The first gap of a non-separable two-dimensional optical lattice, without searching the zone

An atom in the infinite continuum has H = −(∂x² + 2∂y²) + V, of period 2π in each coordinate, with

V = −0.6 C₁ − 0.5 C₂ + 0.5 C₃
C₁ = cos x
C₂ = cos y
C₃ = cos x cos y

All quantities are dimensionless, and Eₙ(k) is the nth Bloch level. Bound Δ = min E₂(k) − max E₁(k).

Bounds are rounded outwards (lower ones down, upper ones up). Percentages and bounds on Δ come from the printed numbers.

First compare with separable potentials. For factors in [−1, 1], a product falls short of 1 by at most the sum of their shortfalls, and is at most the mean of their squares. Both bounds are exact at the origin:

−1 + cos x + cos y ≤ C₃ ≤ 1/2 + (1/4) cos 2x + (1/4) cos 2y
V ≥ V₋ = −0.5 − 0.1 cos x
V ≤ V₊ = 0.25 − 0.6 cos x + 0.125 cos 2x − 0.5 cos y + 0.125 cos 2y

Their bands are sums of one-dimensional bands, whose edges are periodic or antiperiodic levels. Leaving out the constants:

axis | V₋: band 1 starts above | V₋: band 2 starts above | V₊: band 1 ends below
x | −0.005 | 0.298 | −0.074
y | 0.000 | 0.500 | 0.242

So E₁ ≤ 0.25 − 0.074 + 0.242 = 0.418 and, exciting along x, E₂ ≥ −0.5 + 0.298 = −0.202. These bounds overlap, so they don't decide whether there is a gap.

Next put walls at x, y = ±π. Every Bloch state is allowed by free (Neumann) walls, and every state within hard (Dirichlet) walls obeys any Bloch condition. So at all k, E₂ is at least the second free level N₂, and E₁ at most the first hard level D₁. The box's states separate by parity. Term by term V ≥ −(0.6×1 + 0.5×1 + 0.5×1) = −1.6, and subdividing the cell proves V ≥ v = −0.601.

The factor cosⁿ(x/2) vanishes on the walls, and has ⟨−∂x²⟩ = n²/(8n − 4) and ⟨cos hx⟩ = n!²/[(n − h)!(n + h)!]. The product with n = 1 and 1 has kinetic energy 1/4 + 1/2, and ⟨C₁⟩ = 1/2, ⟨C₂⟩ = 1/2 and ⟨C₃⟩ = 1/4. So D₁ ≤ 0.325.

N₂ is the least of the second all-even free level and the other parities' lowest ones. To see how one is bounded, take the lowest that is odd only in x.

function | kinetic energy t | mean square
f₁ = sin(x/2) | 0.25 | 1/2
f₂ = sin(3x/2) | 2.25 | 1/2
f₃ = sin(x/2) cos y | 2.25 | 1/4
f₄ = sin(3x/2) cos y | 4.25 | 1/4
f₅ = sin(x/2) cos 2y | 8.25 | 1/4
f₆ = sin(3x/2) cos 2y | 10.25 | 1/4

C₁f₁ = −(1/2) f₁ + (1/2) f₂
C₂f₁ = f₃
C₃f₁ = −(1/2) f₃ + (1/2) f₄
Vf₁ = 0.3 f₁ − 0.3 f₂ − 0.75 f₃ + 0.25 f₄
C₁f₃ = −(1/2) f₃ + (1/2) f₄
C₂f₃ = (1/2) f₁ + (1/2) f₅
C₃f₃ = −(1/4) f₁ + (1/4) f₂ − (1/4) f₅ + (1/4) f₆
Vf₃ = −0.375 f₁ + 0.125 f₂ + 0.3 f₃ − 0.3 f₄ − 0.375 f₅ + 0.125 f₆

Orthogonal to f₁ and f₃, H ≥ t + v ≥ 2.25 − 0.601 = 1.649. So E = 0.36 is a lower bound if the Schur complement of H − E on f₁ and f₃ is nonnegative. Each other function lowers that by at most the product of its couplings over t + v − E, which leaves 1/2 × [[a, b], [b, c]], with
a = 0.19 − 0.09/1.289 − 0.03125/3.289 ≥ 0.11
c = 1.095 − 0.015625/1.289 − 0.045/3.289 − 0.0703125/7.289 − 0.0078125/9.289 ≥ 1.058
|b| = |−0.375 + 0.0375/1.289 + 0.0375/3.289| ≤ 0.335
As a > 0 and ac ≥ b², this level is at least 0.36. That is above the −0.202 from V₋.

In large bases of sines and cosines, Ritz's method and a Schur complement, with V ≥ −0.601 on the omitted functions, give:

walls | first function | its energy | lowest level | second level
free | 1 | 0 | [−0.190, −0.189] | [0.971, 0.972]
free | sin(y/2) | 0.75 | [0.454, 0.455] | –
free | sin(x/2) | 0.55 | [0.38232, 0.38233] | –
free | sin(x/2) sin(y/2) | 1.425 | [1.285, 1.286] | –
hard | cos(x/2) cos(y/2) | 0.325 | [0.30630, 0.30631] | –

So N₂ ≥ 0.38232, from the sin(x/2) level, D₁ ≤ 0.30631, and Δ ≥ 0.07601. Conversely, E₂ ≤ 0.38233 at k = (1/2, 0) and E₁ ≥ 0.30630 at (1/2, 1/2), so Δ ≤ 0.07603. Reflected in the walls, a box's states are Bloch states, and here the walls lose nothing within the precision. Smaller bases, with at least one function for each level, fall short of that upper bound on Δ as follows.

kinetic energy up to | free functions | N₂ ≥ | D₁ ≤ | Δ ≥ | relative shortfall | time
1 | 5 | 0.20 | 0.33 | −0.13 | 271% | 9 ms
2.5 | 9 | 0.382 | 0.326 | 0.056 | 26% | 14 ms
5 | 16 | 0.3821 | 0.3079 | 0.0742 | 2.4% | 7 ms
10 | 28 | 0.38231 | 0.30633 | 0.07598 | 0.066% | 9 ms
20 | 51 | 0.38232 | 0.30631 | 0.07601 | 0.026% | 13 ms

Moving one pair of walls to 0 and 2π gives N₂ ≥ −0.104 and D₁ ≤ 0.628 for x; N₂ ≥ 0.18 and D₁ ≤ 0.499 for y. Each of these fails to separate the bands.